Pairing of 40 active electrons in shells of a cubic grain: quasi-spin bounds

Above ten frozen levels, the model keeps six levels at ε = 0, 2, 4, 5, 7, 8 (in model units), with room for Ω = 3, 3, 6, 4, 6, 6 time-reversed pairs. All 40 electrons are paired (seniority 0). With p_j pairs in level j, and S₊ = Σ S_j₊ creating a pair in any state,
H = 4 p₂ + 8 p₃ + 10 p₄ + 14 p₅ + 16 p₆ − G S₊S₋, G = 0.5.
Bound the lowest energy E in this sector.

Bounds are rounded outwards (lower ones down, upper ones up), and the terms that go into them to the safe side. Gaps come from the printed numbers, unless stated otherwise.

The levels are quasi-spins 3/2, 3/2, 3, 2, 3, 3, with S_j₊S_j₋ = p_j(Ω_j − p_j + 1). The Fermi sea p = (3, 3, 6, 4, 4, 0) gives E ≤ 156 − 0.5·(3·1 + 3·1 + 6·1 + 4·1 + 4·3) = 142. The total quasi-spin is ≤ 14, so its Casimir gives S₊S₋ ≤ 20·9 = 180 and E ≥ 156 − 0.5·180 = 66. The state φ that attains 180 fills each level to 5/7, and has energy (5/7)·280 − 90 ≤ 110.0.

Schur complement. The state φ draws 20 of 28 places without replacement, so its energy variance is (20·8/27)·[3544/28 − (280/28)²] ≤ 157.47. Orthogonal to φ the quasi-spin is ≤ 13, so S₊S₋ ≤ 19·8 and H ≥ 156 − 0.5·152 = 80. The lower root of (110 − E)(80 − E) = 157.47 gives E ≥ 75.4.

Cauchy–Schwarz. Here the hole ordering S₊S₋ = S₋S₊ + 12 does better. With weights w = 0.08, 0.1, 0.18, 0.15, 0.23, 0.26 of sum 1, S₋S₊ ≤ Σ S_j₋S_j₊/w_j, so H ≥ Σ f_j(p_j) − 6 with convex f_j:
f₁ = −(0.5/0.08)(p + 1)(3 − p), increments −6.3, 6.3, 18.8
f₂ = 4 p − (0.5/0.1)(p + 1)(3 − p), increments −1.0, 9.0, 19.0
f₃ = 8 p − (0.5/0.18)(p + 1)(6 − p), increments −3.1, 2.4, 8.0, 13.6, 19.1, 24.7
f₄ = 10 p − (0.5/0.15)(p + 1)(4 − p), increments 3.3, 10.0, 16.7, 23.3
f₅ = 14 p − (0.5/0.23)(p + 1)(6 − p), increments 5.3, 9.7, 14.0, 18.3, 22.7, 27.0
f₆ = 16 p − (0.5/0.26)(p + 1)(6 − p), increments 8.3, 12.2, 16.0, 19.8, 23.7, 27.5
The 20 smallest increments end at 19.0 (next: 19.1) and give p = (3, 3, 4, 3, 4, 3), so E ≥ 0 + 12 + 4.22 + 16.66 + 34.26 + 24.92 − 6 ≥ 86.0.

Two-level pieces. Write H as a sum of five pieces, each with one step of the spectrum and a share of G, so that E is at least the sum of their minima. With q pairs above level k, a piece is tridiagonal in q, for two quasi-spins that Perron–Frobenius makes maximal.
k | piece | quasi-spins | q | lowest ≥
1 | 4 q − 0.015 S₊S₋ | 3/2, 25/2 | 17 to 20 | 65.63
2 | 4 q − 0.095 S₊S₋ | 3, 11 | 14 to 20 | 42.03
3 | 2 q − 0.09 S₊S₋ | 6, 8 | 8 to 16 | 4.55
4 | 4 q − 0.205 S₊S₋ | 8, 6 | 4 to 12 | −6.75
5 | 2 q − 0.095 S₊S₋ | 11, 3 | 0 to 6 | −10.28
Piece 1 has diagonal (65.66, 69.78, 73.96, 78.2) and off-diagonal −0.015·(√432, √532, √360). Shifted by −65.63, its pivots are 0.0300, 0.910, 8.20, 13 > 0.
Piece 2 has diagonal (43.46, 47.65, 52.22, 57.17, 62.5, 68.21, 74.3) and off-diagonal −0.095·(√720, √1120, √1224, √1080, √760, √360). Shifted by −42.03, its pivots are 1.43, 1.08, 0.795, 1.25, 12.7, 25.6, 32 > 0.
Piece 5 has diagonal (−5.7, −5.79, −5.5, −4.83, −3.78, −2.35, −0.54) and off-diagonal −0.095·(√360, √760, √1080, √1224, √1120, √720). Shifted by 10.28, its pivots are 4.58, 3.78, 2.97, 2.16, 1.39, 0.679, 0.17 > 0.
Summing all five, E ≥ 95.18.

Barta. No off-diagonal element of H is positive, so E is at least the least local energy Hψ/ψ of any ψ > 0. With the amplitude Π x_j^p_j on each placement of the 20 pairs, Hψ/ψ = Σ 2ε_j p_j − G[20 + (Σ p_j/x_j)(Σ (Ω_j − p_j) x_j)]. For x = 1, 0.848, 0.683, 0.609, 0.452, 0.373, the five lowest of the 962 fillings p and the highest are
(3, 3, 6, 4, 0, 4): 164 − 0.5·(20 + 32.615·3.458) ≥ 97.60
(0, 0, 4, 4, 6, 6): 252 − 0.5·(20 + 41.785·6.91) ≥ 97.63
(3, 0, 5, 0, 6, 6): 220 − 0.5·(20 + 39.681·5.663) ≥ 97.64
(3, 0, 1, 4, 6, 6): 228 − 0.5·(20 + 40.3925·5.959) ≥ 97.65
(3, 0, 4, 1, 6, 6): 222 − 0.5·(20 + 39.859·5.737) ≥ 97.66
(0, 3, 6, 4, 6, 1): 200 − 0.5·(20 + 34.846·4.865) ≥ 105.23
So E ≥ 97.60.

The projected BCS state (S₁₊ + 0.81 S₂₊ + 0.64 S₃₊ + 0.56 S₄₊ + 0.41 S₅₊ + 0.35 S₆₊)²⁰|0⟩/20! has a squared norm of about 0.000228, the t²⁰ coefficient of (1 + t)³ (1 + 0.6561 t)³ (1 + 0.4096 t)⁶ (1 + 0.3136 t)⁴ (1 + 0.1681 t)⁶ (1 + 0.1225 t)⁶. It has ⟨p⟩ ≈ 2.73, 2.60, 4.80, 3.01, 3.68, 3.19 and, from unrounded values, Σ 2ε_j⟨p_j⟩ ≤ 181.3948 and ⟨S₊S₋⟩ ≥ 162.8809, so E ≤ 181.3948 − 0.5·162.8809 ≤ 99.955. Barta's least and greatest local energies Hψ/ψ for a converged ψ > 0 (962 components, 40 ms) give 99.946 ≤ E ≤ 99.947, with ⟨p⟩ ≈ 2.73, 2.61, 4.81, 3.01, 3.68, 3.17. That upper bound is a gain of 42.053 on the sea, of which this projected state misses 0.019%.

The column G = 0.5 gives the gap from each lower bound above to 99.947, as a share of that gain. The other two use their own gains, and retuned, unrounded bounds.
method | G = 0.125 | G = 0.5 | G = 2 | time
Casimir | 746% | 81% | 16% | <1 ms
Schur | 749% | 58% | 2.0% | <1 ms
Cauchy–Schwarz | 61% | 33% | 26% | 60 ms
two-level pieces | 145% | 11% | 0.67% | 0.1 s
Barta | 83% | 5.6% | 0.29% | 60 ms